Two bosons and an impurity in a one-dimensional trap

Two identical bosons A of mass 6 and an atom B of mass 1 move on a continuous line, each in a harmonic trap with ħ = ω = 1. Pairs repel by gδ(x − x′), with g(AA) = 0 and g(AB) = 3. E is the second level of odd parity of the internal motion, without the centre of mass's ½.

Bounds are rounded outwards (lower ones down, upper ones up). Gaps come from the printed numbers.

In mass-scaled coordinates this is a plane oscillator, where a pair of reduced mass μ makes a δ line of strength γ = g√μ: 3√(6/7) = 2.7775 for AB. Each ordering fills a wedge of angle φ, with cos²φ = 3 × (6/7)/6² = 1/14 (74.50°) for AAB and cos²φ = (6/7) × (6/7)/1² = 36/49 (31.00°) for ABA. Free levels are 2, 4, 4, 6, 6, 6, 8, 8, …, and hard cores on all three pairs give 3 + 180°/74.50° in AAB, so 4 ≤ E ≤ 5.417.

In the free states with (3, 0) and (1, 2) quanta along and across AA, √π V = 2 × 2.7775 × [[0.0927, −0.0944], [−0.0944, 0.2987]] ≈ [[0.515, −0.524], [−0.524, 1.659]], with eigenvalues 0.311 and 1.863, so first order estimates 4 + 0.311/√π = 4.175.

Weinstein weakens each line by letting it act on only n Hermite modes. With G their free resolvent, each negative eigenvalue of 1/γ + G(ε) is a level lifted above ε. One mode for each line lifts this level by less than 0.01.

Rayleigh–Ritz with polynomials in each wedge's polar coordinates gives upper bounds. Gaps are relative to the shift from 4, about 0.0915.
n | trial functions | lower | upper | gap | time
1 | hard cores | 4.00 | 5.42 | 1552% | 30 ms
2 | 12 | 4.08 | 4.31 | 251% | 30 ms
4 | 40 | 4.09102 | 4.09149 | 0.51% | 40 ms
8 | 84 | 4.091386 | 4.091464 | 0.085% | 60 ms
16 | 180 | 4.091448 | 4.091463 | 0.016% | 0.14 s
32 | 288 | 4.0914596 | 4.0914624 | 0.0031% | 0.43 s
So 4.0914596 ≤ E ≤ 4.0914624.

The same methods enclose the other low levels of this symmetry.
level | free | bounds (lower at n = 8) | all cores hard
lowest | 2 | [2.104778, 2.104809] | 1 + 180°/74.50° ≈ 3.416 in AAB
third | 4 | [4.412037, 4.412039] | 1 + 360°/74.50° ≈ 5.832 in AAB
fourth | 6 | [6.08278, 6.08293] | 5 + 180°/74.50° ≈ 7.416 in AAB
fifth | 6 | [6.388074, 6.388080] | 3 + 360°/74.50° ≈ 7.832 in AAB
sixth | 6 | [6.719879, 6.719882] | 1 + 540°/74.50° ≈ 8.248 in AAB

Scaling all couplings:
g(AB) | lower at n = 16 | upper
0.3 | 4.0160220 | 4.0160221
1.5 | 4.0597735 | 4.0597761
6 | 4.125356 | 4.125420
30 | 4.18162 | 4.18222